Cutting a C₂₄H₁₈ hydrocarbon with four hexagons into fragments: lower bounds in the Hubbard model

The molecule is C₂₄H₁₈, with the SMILES C=CC(=Cc1ccccc1)c1ccc2c(ccc3ccccc32)c1. Its 24 carbons, numbered in that order, have one π orbital each, and the 27 bonds are 1–2–…–10, 11–12–…–23, 3–11, 5–10, 11–24, 14–23, 15–24 and 18–23. The Hamiltonian is H = −t Σ hᵢⱼ + U Σ nᵢ↑nᵢ↓, where hᵢⱼ = Σσ (c†ᵢσ cⱼσ + h.c.) hops along a bond. Here t = 1 and U = 4, so energies are in units of t.

We bound E₀, the lowest energy of this finite lattice model with 24 π electrons, using interacting pieces of at most six atoms.

Bounds are rounded outwards (lower ones down, upper ones up, after a tiny safety margin that can shift even round values), unless marked “about”. Gaps and percentages come from the printed numbers.

From above, the best determinant found, which breaks spin symmetry with |n↑ − n↓| up to 0.87, gives −12.478 and a matrix-product state of bond dimension 300 gives E₀ ≤ −15.350, with a hopping energy of −26.3. For a lower bound, put xᵢ = nᵢ − 1 and qᵢ = xᵢ²/2. Since Σxᵢ = 0, the on-site terms equal 4Σqᵢ. If H is cut into pieces, E₀ is at least the sum of their lowest eigenvalues, each taken over all electron numbers N and spins S (Anderson's bound).

Start with the bonds. Each term is shared equally among those of the 27 pieces that contain it. Like pieces share a row.

piece | how many | N, S | energy ≥
−h₁₂ + 4q₁ + 2q₂ | 1 | 2, 0 | −1.0001
−h₂₃ + 2q₂ + (4/3)q₃ | 13 | 2, 0 | −1.3334
−h₃,₁₁ + (4/3)(q₃ + q₁₁) | 4 | 2, 0 | −1.4416
−h₆₇ + 2(q₆ + q₇) | 9 | 2, 0 | −1.2361

So E₀ ≥ −1.0001 − 13×1.3334 − 4×1.4416 − 9×1.2361 = −35.2256. The pieces' ground states disagree: ⟨q₂⟩ is 0.100 in {1, 2} but 0.154 in {2, 3} (the symmetry-averaged trial state has 0.099). Moving a little of a term to the piece where it contributes the higher energy raises the sum.

The next table tunes the shares, then adds a free-electron piece that spans the whole graph (its minimum is −Σ|one-electron levels|), and then lets overlapping pieces trade terms Sᵢ·Sⱼ, xᵢxⱼ and longer hops that cancel in the sum. A piece that lies inside a larger one is dropped. A linking piece is a bond that those rings miss, with its neighbours if that makes at most six.

pieces | how many | atoms in each | equal | tuned | free piece | trades | gap/hopping energy | seconds
bonds | 27 | 2 | −35.23 | −35.10 | −26.88 | −26.88 | 44% | 4.0
stars (an atom and its neighbours) | 23 | 3–4 | −21.23 | −18.53 | −18.53 | −18.37 | 11% | 6.2
connected triples | 37 | 3 | −23.25 | −21.03 | −20.66 | −20.62 | 20% | 12
hexagons with linking pieces | 8 | 5–6 | −19.47 | −18.15 | −18.01 | −17.78 | 9.2% | 19
connected sets of four | 58 | 4 | −22.98 | −18.07 | −18.07 | −17.41 | 7.8% | 89
bonds with all their neighbours | 26 | 4–6 | −20.83 | −17.59 | −17.59 | −16.94 | 6.0% | 67

For the bonds with all their neighbours, the three steps remove 59%, 0% and 12% of the equal shares' gap. The connected sets of four end above the hexagons with linking pieces, although the latter have up to six atoms. Without the free piece, the tuned bonds do worse than simply dropping U, which gives about −32.79.

Here is a whole certificate on the hexagons with linking pieces, with the shares from the column “free piece” rounded. One piece is left with no terms. A piece's slack is its mean in the trial state less its bound.

piece | copies | N, S | energy ≥ | slack
−h₁₂ − 0.8h₂₃ − 0.3h₃₄ − 0.2h₃,₁₁ + 4(q₁ + q₂) + 1.9q₃ + 0.4q₄ − 0.1q₁₁ | 1 | 4, 0 or 6, 0 | −1.478 | 0.085
−0.2h₂₃ − 0.4(h₃₄ + h₁₁,₂₄) − 0.8h₃,₁₁ − 0.5h₁₁,₁₂ + 2.4q₃ + 0.5(q₄ + q₁₂) + 3.5q₁₁ + 0.1q₂₄ | 1 | 6, 0 | −1.395 | 0.246
−0.3h₃₄ − h₄₅ − 0.7(h₅₆ + h₅,₁₀) − 0.3q₃ + 3.1q₄ + 4.6q₅ + 0.6(q₆ + q₁₀) | 1 | 5, 1/2 | −1.691 | 0.271
−0.3(h₅₆ + h₅,₁₀) − (h₆₇ + h₇₈ + h₈₉ + h₉,₁₀) − 0.6q₅ + 3.4(q₆ + q₁₀) + 4(q₇ + q₈ + q₉) | 1 | 5, 1/2 or 7, 1/2 | −2.900 | 0.088
−0.5h₁₁,₁₂ − 0.6h₁₁,₂₄ − h₁₂,₁₃ − 0.8(h₁₃,₁₄ + h₁₅,₂₄) − 0.4h₁₄,₁₅ + 0.6q₁₁ + 3.5q₁₂ + 4q₁₃ + 2.2q₁₄ + 2q₁₅ + 3.9q₂₄ | 1 | 6, 0 | −2.609 | 0.398
−0.4h₁₄,₁₅ − 0.5(h₁₄,₂₃ + h₁₈,₂₃) − 0.8h₁₅,₁₆ − h₁₆,₁₇ − 0.9h₁₇,₁₈ + 1.8q₁₄ + 2q₁₅ + 4(q₁₆ + q₁₇) + 2.2q₁₈ + 2.3q₂₃ | 1 | 6, 0 | −2.562 | 0.712
−0.9h₁₈,₁₉ − 0.3h₁₈,₂₃ − (h₁₉,₂₀ + h₂₀,₂₁ + h₂₁,₂₂) − 0.7h₂₂,₂₃ + 1.8q₁₈ + 4(q₁₉ + q₂₀ + q₂₁ + q₂₂) + 1.7q₂₃ | 1 | 6, 0 | −3.071 | 0.310
−0.2(h₁₃,₁₄ + h₁₄,₁₅ + h₁₅,₁₆ + h₁₅,₂₄ + h₁₈,₂₃) − 0.5h₁₄,₂₃ − 0.1(h₁₇,₁₈ + h₁₈,₁₉) − 0.3h₂₂,₂₃ | 1 | free | −2.383 | 0.629

So E₀ ≥ −1.478 − 1.395 − 1.691 − 2.900 − 2.609 − 2.562 − 3.071 − 2.383 = −18.089. The slacks add up to 2.739, which is this certificate's gap, and 26% of that lies in the piece on {14, 15, 16, 17, 18, 23}. The best entry in the table of all the cuts gives −16.94 ≤ E₀ ≤ −15.350.